# A lower bound for every wave function made of electron pairs in fixed orbitals: 6 electrons in 6 orbitals of Ni(CH₃)(CO)₃⁻

Ni(CH₃)(CO)₃⁻, square planar at the metal. Bond lengths in Å: Ni–C2 1.98; Ni–C6, Ni–C8 1.76; C6–O7 1.15. We keep 6 electrons in 6 localized RHF/6-31G orbitals, and freeze the other 74. Filled in the mean field: 1 = σ(Ni–C8), 2 = σ(Ni–C6), 3 = π(C6–O7). Empty: 4 = σ*(Ni–C2), 5 = π*(C6–O7), 6 = s(Ni). Only h_pp and the Coulomb and exchange integrals are kept, as no others matter below.

H = Σ h_pq E_pq + ½ Σ (pq|rs) (E_pq E_rs − δ_qr E_ps), where E_pq = a†_p↑ a_q↑ + a†_p↓ a_q↓. It is defined by these rounded integrals, in units of 10 millihartree, with h_pq = h_qp and (pq|rs) = (qp|rs) = (rs|pq). Any others are zero.
h11 = −215, h22 = −248, h33 = −213, h44 = −134, h55 = −191, h66 = −94
(11|11) = 66, (11|22) = 28, (11|33) = 18, (11|44) = 36, (11|55) = 23, (11|66) = 32, (22|22) = 65, (22|33) = 36, (22|44) = 39, (22|55) = 50, (22|66) = 29, (33|33) = 62, (33|44) = 21, (33|55) = 52, (33|66) = 19, (44|44) = 72, (44|55) = 28, (44|66) = 37, (55|55) = 57, (55|66) = 23, (66|66) = 29
(14|14) = 2, (15|15) = 1, (16|16) = 4, (23|23) = 2, (24|24) = 4, (25|25) = 7, (26|26) = 1, (35|35) = 15, (45|45) = 1, (46|46) = 4

Proved bounds are rounded outwards, the gaps between them come from the printed numbers, and a number after “at most” is rounded up. Means, estimates and other approximate numbers below are rounded one at a time, so a list of them can miss its exact total in the last digit, and one that shows as zero may just be small.

Let E be the lowest energy of 6 electrons among states in which each of these orbitals is either empty or doubly occupied (seniority zero). They include perfect pairing, the antisymmetrized geminal power and pair coupled cluster in these orbitals, so a lower bound on E limits the expectation value of H in any of those wave functions.

## Pairs as hard-core bosons

Let b_p = a_p↓ a_p↑ and N_p = b_p†b_p, which is 0 or 1. The b of different orbitals commute, and b_p b_p† = 1 − N_p. On these states
H = Σ_p (2 h_pp + (pp|pp)) N_p + Σ_{p<q} (4 (pp|qq) − 2 K_pq) N_p N_q + Σ_{p<q} K_pq (b_p†b_q + b_q†b_p),
with K_pq = (pq|pq). Count departures from the mean-field state Φ by x_i = 1 − N_i for its filled orbitals and x_a = N_a for its empty ones. Then the first two sums are
D = −835 + 180 x1 + 179 x2 + 152 x3 + 176 x4 + 129 x5 + 151 x6 + 112 x1x2 + 72 x1x3 − 140 x1x4 − 90 x1x5 − 120 x1x6 + 140 x2x3 − 148 x2x4 − 186 x2x5 − 114 x2x6 − 84 x3x4 − 178 x3x5 − 76 x3x6 + 110 x4x5 + 140 x4x6 + 92 x5x6

## A trial state

Moving a pair from i to a raises D by some Δ. If that were the only excitation, it would have the amplitude −t, with t = K/(Δ/2 + √(Δ²/4 + K²)), and would lower the energy by K t. These are the main ones.

| i → a | K | Δ | t | K t |
| --- | --- | --- | --- | --- |
| 1 → 4 | 2 | 216 | 0.009 | 0.02 |
| 1 → 5 | 1 | 219 | 0.0046 | 0.00 |
| 1 → 6 | 4 | 211 | 0.019 | 0.08 |
| 2 → 4 | 4 | 207 | 0.019 | 0.08 |
| 2 → 5 | 7 | 122 | 0.057 | 0.40 |
| 2 → 6 | 1 | 216 | 0.0046 | 0.00 |
| 3 → 5 | 15 | 103 | 0.1427 | 2.14 |

Tuning the amplitudes numerically for the lowest energy gives
ψ = exp(−0.01 b4†b1 − 0.02 b6†b1 − 0.02 b4†b2 − 0.05 b5†b2 − 0.14 b5†b3) Φ.
Summing exactly over its 13 configurations gives ⟨x⟩ ≈ (0.000, 0.003, 0.019, 0.000, 0.022, 0.000). D has the mean −832.538 and the hops −5.122, both rounded up, so E ≤ −837.66.

## A nearly linear bound on D

The squares will need a positive multiple of each x, so first get rid of most of D's products. They are large, but they are nearly those of the square of the total charge. With y_i = −x_i and y_a = x_a, the sum Σ y is zero, so we may subtract (Σ λ_p y_p)(Σ y). That takes λ_p + λ_q from the coefficient of each y_p y_q, and λ_p from that of x_p, as x² = x. If every y_p y_q had the same coefficient, taking each λ to be half of it would remove them all. In general we tune the λ numerically for the best final bound, together with the bounds on the products that remain. That tuning allows the square of any combination of the b, or of the b†, and not only the simpler squares in the next section. Tuning the λ, with general squares and nothing rounded, reaches a lower bound of about −837.74 (computed, not proved). With
λ = (36, 92, 36, 56, 54, 40),
D = −835 + 144 x1 + 87 x2 + 116 x3 + 120 x4 + 75 x5 + 111 x6 − 16 x1x2 − 48 x1x4 − 44 x1x6 + 12 x2x3 − 40 x2x5 + 18 x2x6 + 8 x3x4 − 88 x3x5 + 44 x4x6 − 2 x5x6
Keep each positive product k_ia x_i x_a whose filled and empty orbitals are joined by a hop, and drop the other positive products. Bound each negative one by its own x, using x_p (1 − x_q) ≥ 0:
−16 x1x2 ≥ −16 x1, −48 x1x4 ≥ −34 x1 − 14 x4, −44 x1x6 ≥ −11 x1 − 33 x6, −40 x2x5 ≥ −40 x2, −88 x3x5 ≥ −88 x3, −2 x5x6 ≥ −2 x6
That leaves
D ≥ −835 + 83 x1 + 47 x2 + 28 x3 + 106 x4 + 75 x5 + 76 x6 + 18 x2x6

## Squares that vanish to first order

To first order in its amplitudes, a state like ψ is annihilated by B_i = b_i† + Σ_a t_ia b_a† and by B_a = b_a + Σ_i t_ia b_i. Subtract Σ z_p B_p†B_p from H. Subtract the square of b_i†b_a + t_ia too, with the weight k_ia, which uses up a kept product and costs k_ia t_ia². That removes the hop between i and a exactly if t_ia = K_ia/(z_i + z_a + k_ia). The squares of the B also contain z_p x_p + r_p (1 − x_p), where r_p = Σ_q z_q t_pq², which we round up, and the r are what lowers the bound. A hop c between two filled or two empty orbitals becomes a square when |c| (x_p + x_q) is added, so that is taken from the x too. The z should be as large as all this allows. Subtracting μ Σ y trades the filled orbitals' coefficients against the empty ones'. The numerically tuned value μ = 22 leaves room for
z = (104.9, 67.6, 49.5, 79.1, 53.3, 50)
B1 = b1† + (2/184) b4† + (1/158.2) b5† + (4/154.9) b6†
B2 = b2† + (4/146.7) b4† + (7/120.9) b5† + (1/135.6) b6†
B3 = b3† + (15/102.8) b5†
B4 = b4 + (2/184) b1 + (4/146.7) b2
B5 = b5 + (1/158.2) b1 + (7/120.9) b2 + (15/102.8) b3
B6 = b6 + (4/154.9) b1 + (1/135.6) b2

The squares' cross terms also change the hops between two filled or two empty orbitals, to c = K_pq − Σ_s z_s t_ps t_qs. The table below adds up their unrounded sizes for each orbital, and rounds up. The c are about
−0.05 for 1–2, −0.05 for 1–3, 1.55 for 2–3, 0.89 for 4–5, 3.96 for 4–6, −0.05 for 5–6

| orbital | coefficient of x, with μ | z | r | sizes of its leftover hops | what is left |
| --- | --- | --- | --- | --- | --- |
| 1 | 105 | 104.9 | 0.045 | 0.11 | 0.035 |
| 2 | 69 | 67.6 | 0.241 | 1.61 | 0.031 |
| 3 | 50 | 49.5 | 1.135 | 1.6 | 0.035 |
| 4 | 84 | 79.1 | 0.063 | 4.85 | 0.113 |
| 5 | 53 | 53.3 | 1.285 | 0.94 | 0.045 |
| 6 | 54 | 50 | 0.074 | 4.01 | 0.064 |

No leftover is negative. The terms k t² add up to at most 0.001. Hence E ≥ −835 − 0.045 − 0.241 − 1.135 − 0.063 − 1.285 − 0.074 − 0.001 = −837.844.

The lower bound is at most 0.19 below the upper bound. Evaluating each nonnegative part in ψ shows where that slack lies.

| part | slack |
| --- | --- |
| the squares for the filled orbitals | 0.02 |
| the squares for the empty orbitals | 0.03 |
| the squares for the leftover hops | 0.08 |
| the squares of the b_i†b_a + t | 0.00 |
| the products that were dropped or bounded | 0.04 |
| the leftover terms in x, and rounding | 0.00 |
| rounding of the total and of the rows above | 0.02 |

We also tried paying for the hops 2–3, 4–5 and 4–6 with squares of B_p + B_q, for an estimated gain of up to 0.12. But rounding the new amplitudes left small hops that cost about 0.038, and in all the bound rose by only about 0.049, so we stay with the simpler proof.

## Result

So, rounding outwards, −837.85 ≤ E ≤ −837.66 is proved for this Hamiltonian. The window is 0.19 wide (about 1.9 millihartree), against the 2.66 by which the upper bound lies below the mean-field determinant. Diagonalizing in floating point gives E ≈ −837.67, which isn't part of the proof.

# The same method for 6 electrons in 6 orbitals of Ni(CH₃)(CO)₃⁻ with its Ni–C2 bond stretched to 2.25 Å

Ni(CH₃)(CO)₃⁻, square planar at the metal, with its Ni–C2 bond stretched from 1.98 to 2.25 Å. Bond lengths in Å: Ni–C6, Ni–C8 1.76; C6–O7 1.15. We keep 6 electrons in 6 localized RHF/6-31G orbitals, and freeze the other 74. Filled in the mean field: 1 = σ(Ni–C8), 2 = σ(Ni–C6), 3 = π(C6–O7). Empty: 4 = σ*(Ni–C2), 5 = π*(C6–O7), 6 = s(Ni). Only h_pp and the Coulomb and exchange integrals are kept, as no others matter below.

H = Σ h_pq E_pq + ½ Σ (pq|rs) (E_pq E_rs − δ_qr E_ps), where E_pq = a†_p↑ a_q↑ + a†_p↓ a_q↓. It is defined by these rounded integrals, in units of 10 millihartree, with h_pq = h_qp and (pq|rs) = (qp|rs) = (rs|pq). Any others are zero.
h11 = −216, h22 = −248, h33 = −214, h44 = −131, h55 = −192, h66 = −102
(11|11) = 66, (11|22) = 29, (11|33) = 18, (11|44) = 34, (11|55) = 23, (11|66) = 34, (22|22) = 65, (22|33) = 36, (22|44) = 38, (22|55) = 50, (22|66) = 29, (33|33) = 62, (33|44) = 21, (33|55) = 52, (33|66) = 18, (44|44) = 60, (44|55) = 27, (44|66) = 41, (55|55) = 57, (55|66) = 23, (66|66) = 35
(14|14) = 2, (15|15) = 1, (16|16) = 4, (23|23) = 2, (24|24) = 5, (25|25) = 6, (26|26) = 1, (35|35) = 15, (45|45) = 1, (46|46) = 8

Let E be the lowest energy of 6 electrons among states in which each of these orbitals is either empty or doubly occupied (seniority zero).

## Pairs as hard-core bosons

On these states
H = Σ_p (2 h_pp + (pp|pp)) N_p + Σ_{p<q} (4 (pp|qq) − 2 K_pq) N_p N_q + Σ_{p<q} K_pq (b_p†b_q + b_q†b_p),
with K_pq = (pq|pq). Count departures from the mean-field state Φ by x_i = 1 − N_i for its filled orbitals and x_a = N_a for its empty ones. Then the first two sums are
D = −835 + 178 x1 + 175 x2 + 154 x3 + 156 x4 + 129 x5 + 145 x6 + 116 x1x2 + 72 x1x3 − 132 x1x4 − 90 x1x5 − 128 x1x6 + 140 x2x3 − 142 x2x4 − 188 x2x5 − 114 x2x6 − 84 x3x4 − 178 x3x5 − 72 x3x6 + 106 x4x5 + 148 x4x6 + 92 x5x6

## A trial state

| i → a | K | Δ | t | K t |
| --- | --- | --- | --- | --- |
| 1 → 4 | 2 | 202 | 0.010 | 0.02 |
| 1 → 5 | 1 | 217 | 0.0046 | 0.00 |
| 1 → 6 | 4 | 195 | 0.021 | 0.08 |
| 2 → 4 | 5 | 189 | 0.026 | 0.13 |
| 2 → 5 | 6 | 116 | 0.052 | 0.31 |
| 2 → 6 | 1 | 206 | 0.0049 | 0.00 |
| 3 → 5 | 15 | 105 | 0.140 | 2.10 |

Tuning the amplitudes numerically for the lowest energy gives
ψ = exp(−0.01 b4†b1 − 0.02 b6†b1 − 0.03 b4†b2 − 0.05 b5†b2 − 0.14 b5†b3) Φ.
Summing exactly over its 13 configurations gives ⟨x⟩ ≈ (0.000, 0.003, 0.019, 0.001, 0.022, 0.000). D has the mean −832.43 and the hops −5.16, both rounded up, so E ≤ −837.59.

## A nearly linear bound on D

With y_i = −x_i and y_a = x_a, the sum Σ y is zero, so we may subtract (Σ λ_p y_p)(Σ y). Tuning the λ, with general squares and nothing rounded, reaches a lower bound of about −837.69 (computed, not proved). With
λ = (31, 97, 41, 45, 61, 31),
D = −835 + 147 x1 + 78 x2 + 113 x3 + 111 x4 + 68 x5 + 114 x6 − 12 x1x2 − 56 x1x4 + 2 x1x5 − 66 x1x6 + 2 x2x3 − 30 x2x5 + 14 x2x6 + 2 x3x4 − 76 x3x5 + 72 x4x6
Keep each positive product k_ia x_i x_a whose filled and empty orbitals are joined by a hop, and drop the other positive products. Bound each negative one by its own x, using x_p (1 − x_q) ≥ 0:
−12 x1x2 ≥ −12 x1, −56 x1x4 ≥ −56 x1, −66 x1x6 ≥ −21 x1 − 45 x6, −30 x2x5 ≥ −30 x2, −76 x3x5 ≥ −76 x3
That leaves
D ≥ −835 + 58 x1 + 48 x2 + 37 x3 + 111 x4 + 68 x5 + 69 x6 + 2 x1x5 + 14 x2x6

## Squares that vanish to first order

Subtract Σ z_p B_p†B_p from H. Subtract the square of b_i†b_a + t_ia too, with the weight k_ia, which uses up a kept product and costs k_ia t_ia². That removes the hop between i and a exactly if t_ia = K_ia/(z_i + z_a + k_ia). The numerically tuned value μ = 12 leaves room for
z = (69.9, 58.5, 48.4, 90.2, 56.1, 49)
B1 = b1† + (2/160.1) b4† + (1/128) b5† + (4/118.9) b6†
B2 = b2† + (5/148.7) b4† + (6/114.6) b5† + (1/121.5) b6†
B3 = b3† + (15/104.5) b5†
B4 = b4 + (2/160.1) b1 + (5/148.7) b2
B5 = b5 + (1/128) b1 + (6/114.6) b2 + (15/104.5) b3
B6 = b6 + (4/118.9) b1 + (1/121.5) b2

The squares' cross terms also change the hops between two filled or two empty orbitals, to c = K_pq − Σ_s z_s t_ps t_qs. The table below adds up their unrounded sizes for each orbital, and rounds up. The c are about
−0.07 for 1–2, −0.06 for 1–3, 1.58 for 2–3, 0.89 for 4–5, 7.95 for 4–6, −0.04 for 5–6

| orbital | coefficient of x, with μ | z | r | sizes of its leftover hops | what is left |
| --- | --- | --- | --- | --- | --- |
| 1 | 70 | 69.9 | 0.073 | 0.14 | 0.033 |
| 2 | 60 | 58.5 | 0.26 | 1.66 | 0.1 |
| 3 | 49 | 48.4 | 1.156 | 1.65 | 0.106 |
| 4 | 99 | 90.2 | 0.078 | 8.85 | 0.028 |
| 5 | 56 | 56.1 | 1.162 | 0.94 | 0.122 |
| 6 | 57 | 49 | 0.084 | 8 | 0.084 |

No leftover is negative. The terms k t² add up to at most 0.002. Hence E ≥ −835 − 0.073 − 0.26 − 1.156 − 0.078 − 1.162 − 0.084 − 0.002 = −837.815.

The lower bound is at most 0.23 below the upper bound.

| part | slack |
| --- | --- |
| the squares for the filled orbitals | 0.02 |
| the squares for the empty orbitals | 0.03 |
| the squares for the leftover hops | 0.10 |
| the squares of the b_i†b_a + t | 0.00 |
| the products that were dropped or bounded | 0.06 |
| the leftover terms in x, and rounding | 0.01 |
| rounding of the total and of the rows above | 0.01 |

## Putting the other hops to work

A hop K between two filled or two empty orbitals was paid for by the plain square of b_p + b_q or its adjoint, which doesn't vanish on ψ. Use the square of B_p + B_q instead. It pays for part of the main hops as well, and should win back up to about K Σ_s (t_ps + t_qs)².

| hop | K | estimated gain |
| --- | --- | --- |
| 2–3 | 2 | 0.08 |
| 4–5 | 1 | 0.03 |
| 4–6 | 8 | 0.03 |

Do this for 2–3, 4–5 and 4–6. So subtract Σ Z_pq B_p†B_q, where the matrix Z has z on its diagonal and these K off it, and is positive definite. The amplitudes must now solve Σ_j Z_ij t_ja + Σ_b t_ib Z_ba + k_ia t_ia = K_ia, and r_p = Σ t_pq Z_qs t_sp. With μ = 16, take
z = (73.9, 63.7, 53.5, 94.9, 53, 52.9)
B1 = b1† + 0.0103 b4† + 0.0077 b5† + 0.0309 b6†
B2 = b2† + 0.0309 b4† + 0.0488 b5† + 0.0058 b6†
B3 = b3† − 0.0014 b4† + 0.1399 b5†
B4 = b4 + 0.0103 b1 + 0.0309 b2 − 0.0014 b3
B5 = b5 + 0.0077 b1 + 0.0488 b2 + 0.1399 b3
B6 = b6 + 0.0309 b1 + 0.0058 b2

The squares' cross terms also change the hops between two filled or two empty orbitals, to c = K_pq − Z_pq − Σ t_ps Z_su t_uq. The table below adds up their unrounded sizes for each orbital, and rounds up. The c are about
−0.07 for 1–2, −0.06 for 1–3, −0.36 for 2–3, −0.10 for 4–5, −0.03 for 4–6, −0.04 for 5–6

| orbital | coefficient of x, with μ | z | r | sizes of its leftover hops | what is left |
| --- | --- | --- | --- | --- | --- |
| 1 | 74 | 73.9 | 0.069 | 0.13 | 0.039 |
| 2 | 64 | 63.7 | 0.225 | 0.44 | 0.085 |
| 3 | 53 | 53.5 | 1.038 | 0.42 | 0.118 |
| 4 | 95 | 94.9 | 0.069 | 0.14 | 0.029 |
| 5 | 52 | 53 | 1.231 | 0.14 | 0.091 |
| 6 | 53 | 52.9 | 0.073 | 0.08 | 0.093 |

No leftover is negative. Rounding the amplitudes leaves hops between filled and empty orbitals whose sizes add up to at most 0.038. The terms k t² add up to at most 0.001. Hence E ≥ −835 − 0.069 − 0.225 − 1.038 − 0.069 − 1.231 − 0.073 − 0.038 − 0.001 = −837.744.

The lower bound is at most 0.16 below the upper bound.

| part | slack |
| --- | --- |
| the squares for the filled orbitals | 0.02 |
| the squares for the empty orbitals | 0.02 |
| the squares for the leftover hops | 0.01 |
| the squares of the b_i†b_a + t | 0.00 |
| the products that were dropped or bounded | 0.06 |
| the leftover terms in x, and rounding | 0.04 |
| rounding of the total and of the rows above | 0.01 |

## Result

So, rounding outwards, −837.75 ≤ E ≤ −837.59 is proved for this Hamiltonian. The window is 0.16 wide (about 1.6 millihartree), against the 2.59 by which the upper bound lies below the mean-field determinant. Diagonalizing in floating point gives E ≈ −837.61, which isn't part of the proof.

# The same method for 6 electrons in 6 orbitals of Ni(CH₃)(CO)₃⁻ with its Ni–C2 bond stretched to 3.60 Å

Ni(CH₃)(CO)₃⁻, square planar at the metal, with its Ni–C2 bond stretched from 1.98 to 3.60 Å. Bond lengths in Å: Ni–C6, Ni–C8 1.76; C6–O7 1.15. We keep 6 electrons in 6 localized RHF/6-31G orbitals, and freeze the other 74. Filled in the mean field: 1 = σ(Ni–C8), 2 = σ(Ni–C6), 3 = π(C6–O7). Empty: 4 = σ*(Ni–C6), 5 = π*(C6–O7), 6 = sd(Ni). Only h_pp and the Coulomb and exchange integrals are kept, as no others matter below.

H = Σ h_pq E_pq + ½ Σ (pq|rs) (E_pq E_rs − δ_qr E_ps), where E_pq = a†_p↑ a_q↑ + a†_p↓ a_q↓. It is defined by these rounded integrals, in units of 10 millihartree, with h_pq = h_qp and (pq|rs) = (qp|rs) = (rs|pq). Any others are zero.
h11 = −221, h22 = −252, h33 = −217, h44 = −135, h55 = −194, h66 = −113
(11|11) = 66, (11|22) = 29, (11|33) = 18, (11|44) = 32, (11|55) = 23, (11|66) = 36, (22|22) = 64, (22|33) = 36, (22|44) = 35, (22|55) = 50, (22|66) = 30, (33|33) = 62, (33|44) = 20, (33|55) = 52, (33|66) = 18, (44|44) = 48, (44|55) = 26, (44|66) = 43, (55|55) = 57, (55|66) = 23, (66|66) = 42
(14|14) = 1, (15|15) = 1, (16|16) = 5, (23|23) = 2, (24|24) = 5, (25|25) = 6, (26|26) = 1, (35|35) = 15, (45|45) = 1, (46|46) = 11

Let E be the lowest energy of 6 electrons among states in which each of these orbitals is either empty or doubly occupied (seniority zero).

## Pairs as hard-core bosons

On these states
H = Σ_p (2 h_pp + (pp|pp)) N_p + Σ_{p<q} (4 (pp|qq) − 2 K_pq) N_p N_q + Σ_{p<q} K_pq (b_p†b_q + b_q†b_p),
with K_pq = (pq|pq). Count departures from the mean-field state Φ by x_i = 1 − N_i for its filled orbitals and x_a = N_a for its empty ones. Then the first two sums are
D = −860 + 188 x1 + 184 x2 + 160 x3 + 114 x4 + 125 x5 + 140 x6 + 116 x1x2 + 72 x1x3 − 126 x1x4 − 90 x1x5 − 134 x1x6 + 140 x2x3 − 130 x2x4 − 188 x2x5 − 118 x2x6 − 80 x3x4 − 178 x3x5 − 72 x3x6 + 102 x4x5 + 150 x4x6 + 92 x5x6

## A trial state

| i → a | K | Δ | t | K t |
| --- | --- | --- | --- | --- |
| 1 → 4 | 1 | 176 | 0.006 | 0.01 |
| 1 → 5 | 1 | 223 | 0.004 | 0.00 |
| 1 → 6 | 5 | 194 | 0.026 | 0.13 |
| 2 → 4 | 5 | 168 | 0.030 | 0.15 |
| 2 → 5 | 6 | 121 | 0.0495 | 0.30 |
| 2 → 6 | 1 | 206 | 0.0049 | 0.00 |
| 3 → 5 | 15 | 107 | 0.1375 | 2.06 |

Tuning the amplitudes numerically for the lowest energy gives
ψ = exp(−0.03 b6†b1 − 0.03 b4†b2 − 0.05 b5†b2 − 0.14 b5†b3) Φ.
Summing exactly over its 10 configurations gives ⟨x⟩ ≈ (0.001, 0.003, 0.019, 0.001, 0.022, 0.001). D has the mean −857.327 and the hops −5.264, both rounded up, so E ≤ −862.59.

## A nearly linear bound on D

With y_i = −x_i and y_a = x_a, the sum Σ y is zero, so we may subtract (Σ λ_p y_p)(Σ y). Tuning the λ, with general squares and nothing rounded, reaches a lower bound of about −862.72 (computed, not proved). With
λ = (28, 92, 44, 38, 64, 28),
D = −860 + 160 x1 + 92 x2 + 116 x3 + 76 x4 + 61 x5 + 112 x6 − 4 x1x2 − 60 x1x4 + 2 x1x5 − 78 x1x6 + 4 x2x3 − 32 x2x5 + 2 x2x6 + 2 x3x4 − 70 x3x5 + 84 x4x6
Keep each positive product k_ia x_i x_a whose filled and empty orbitals are joined by a hop, and drop the other positive products. Bound each negative one by its own x, using x_p (1 − x_q) ≥ 0:
−4 x1x2 ≥ −4 x1, −60 x1x4 ≥ −60 x1, −78 x1x6 ≥ −28 x1 − 50 x6, −32 x2x5 ≥ −32 x2, −70 x3x5 ≥ −70 x3
That leaves
D ≥ −860 + 68 x1 + 60 x2 + 46 x3 + 76 x4 + 61 x5 + 62 x6 + 2 x1x5 + 2 x2x6

## Squares that vanish to first order

Subtract Σ z_p B_p†B_p from H. Subtract the square of b_i†b_a + t_ia too, with the weight k_ia, which uses up a kept product and costs k_ia t_ia². That removes the hop between i and a exactly if t_ia = K_ia/(z_i + z_a + k_ia). The numerically tuned value μ = 3 leaves room for
z = (70.9, 61.5, 48.4, 61.2, 58.1, 48)
B1 = b1† + (1/132.1) b4† + (1/131) b5† + (5/118.9) b6†
B2 = b2† + (5/122.7) b4† + (6/119.6) b5† + (1/111.5) b6†
B3 = b3† + (15/106.5) b5†
B4 = b4 + (1/132.1) b1 + (5/122.7) b2
B5 = b5 + (1/131) b1 + (6/119.6) b2 + (15/106.5) b3
B6 = b6 + (5/118.9) b1 + (1/111.5) b2

The squares' cross terms also change the hops between two filled or two empty orbitals, to c = K_pq − Σ_s z_s t_ps t_qs. The table below adds up their unrounded sizes for each orbital, and rounds up. The c are about
−0.06 for 1–2, −0.06 for 1–3, 1.59 for 2–3, 0.87 for 4–5, 10.95 for 4–6, −0.05 for 5–6

| orbital | coefficient of x, with μ | z | r | sizes of its leftover hops | what is left |
| --- | --- | --- | --- | --- | --- |
| 1 | 71 | 70.9 | 0.092 | 0.13 | 0.062 |
| 2 | 63 | 61.5 | 0.252 | 1.65 | 0.102 |
| 3 | 49 | 48.4 | 1.153 | 1.66 | 0.093 |
| 4 | 73 | 61.2 | 0.107 | 11.83 | 0.077 |
| 5 | 58 | 58.1 | 1.12 | 0.93 | 0.09 |
| 6 | 59 | 48 | 0.131 | 11.01 | 0.121 |

No leftover is negative. The terms k t² add up to at most 0.001. Hence E ≥ −860 − 0.092 − 0.252 − 1.153 − 0.107 − 1.12 − 0.131 − 0.001 = −862.856.

The lower bound is at most 0.27 below the upper bound.

| part | slack |
| --- | --- |
| the squares for the filled orbitals | 0.03 |
| the squares for the empty orbitals | 0.04 |
| the squares for the leftover hops | 0.10 |
| the squares of the b_i†b_a + t | 0.00 |
| the products that were dropped or bounded | 0.09 |
| the leftover terms in x, and rounding | 0.01 |

## Putting the other hops to work

A hop K between two filled or two empty orbitals was paid for by the plain square of b_p + b_q or its adjoint, which doesn't vanish on ψ. Use the square of B_p + B_q instead.

| hop | K | estimated gain |
| --- | --- | --- |
| 2–3 | 2 | 0.08 |
| 4–5 | 1 | 0.03 |
| 4–6 | 11 | 0.05 |

Do this for 2–3, 4–5 and 4–6. So subtract Σ Z_pq B_p†B_q, where the matrix Z has z on its diagonal and these K off it, and is positive definite. The amplitudes must now solve Σ_j Z_ij t_ja + Σ_b t_ib Z_ba + k_ia t_ia = K_ia, and r_p = Σ t_pq Z_qs t_sp. With μ = 8, take
z = (75.9, 67.7, 54.5, 67.9, 54, 54)
B1 = b1† + 0.004 b4† + 0.0076 b5† + 0.0382 b6†
B2 = b2† + 0.0362 b4† + 0.0467 b5† + 0.0049 b6†
B3 = b3† − 0.0017 b4† + 0.1374 b5† + 0.0001 b6†
B4 = b4 + 0.004 b1 + 0.0362 b2 − 0.0017 b3
B5 = b5 + 0.0076 b1 + 0.0467 b2 + 0.1374 b3
B6 = b6 + 0.0382 b1 + 0.0049 b2 + 0.0001 b3

The squares' cross terms also change the hops between two filled or two empty orbitals, to c = K_pq − Z_pq − Σ t_ps Z_su t_uq. The table below adds up their unrounded sizes for each orbital, and rounds up. The c are about
−0.05 for 1–2, −0.06 for 1–3, −0.35 for 2–3, −0.11 for 4–5, −0.02 for 4–6, −0.04 for 5–6

| orbital | coefficient of x, with μ | z | r | sizes of its leftover hops | what is left |
| --- | --- | --- | --- | --- | --- |
| 1 | 76 | 75.9 | 0.087 | 0.12 | 0.067 |
| 2 | 68 | 67.7 | 0.216 | 0.41 | 0.106 |
| 3 | 54 | 54.5 | 1.02 | 0.41 | 0.11 |
| 4 | 68 | 67.9 | 0.09 | 0.14 | 0.05 |
| 5 | 53 | 54 | 1.207 | 0.16 | 0.047 |
| 6 | 54 | 54 | 0.113 | 0.07 | 0.043 |

No leftover is negative. Rounding the amplitudes leaves hops between filled and empty orbitals whose sizes add up to at most 0.037. The terms k t² add up to at most 0.001. Hence E ≥ −860 − 0.087 − 0.216 − 1.02 − 0.09 − 1.207 − 0.113 − 0.037 − 0.001 = −862.771.

The lower bound is at most 0.19 below the upper bound.

| part | slack |
| --- | --- |
| the squares for the filled orbitals | 0.02 |
| the squares for the empty orbitals | 0.02 |
| the squares for the leftover hops | 0.01 |
| the squares of the b_i†b_a + t | 0.00 |
| the products that were dropped or bounded | 0.09 |
| the leftover terms in x, and rounding | 0.05 |

## Result

So, rounding outwards, −862.78 ≤ E ≤ −862.59 is proved for this Hamiltonian. The window is 0.19 wide (about 1.9 millihartree), against the 2.59 by which the upper bound lies below the mean-field determinant. Diagonalizing in floating point gives E ≈ −862.61, which isn't part of the proof.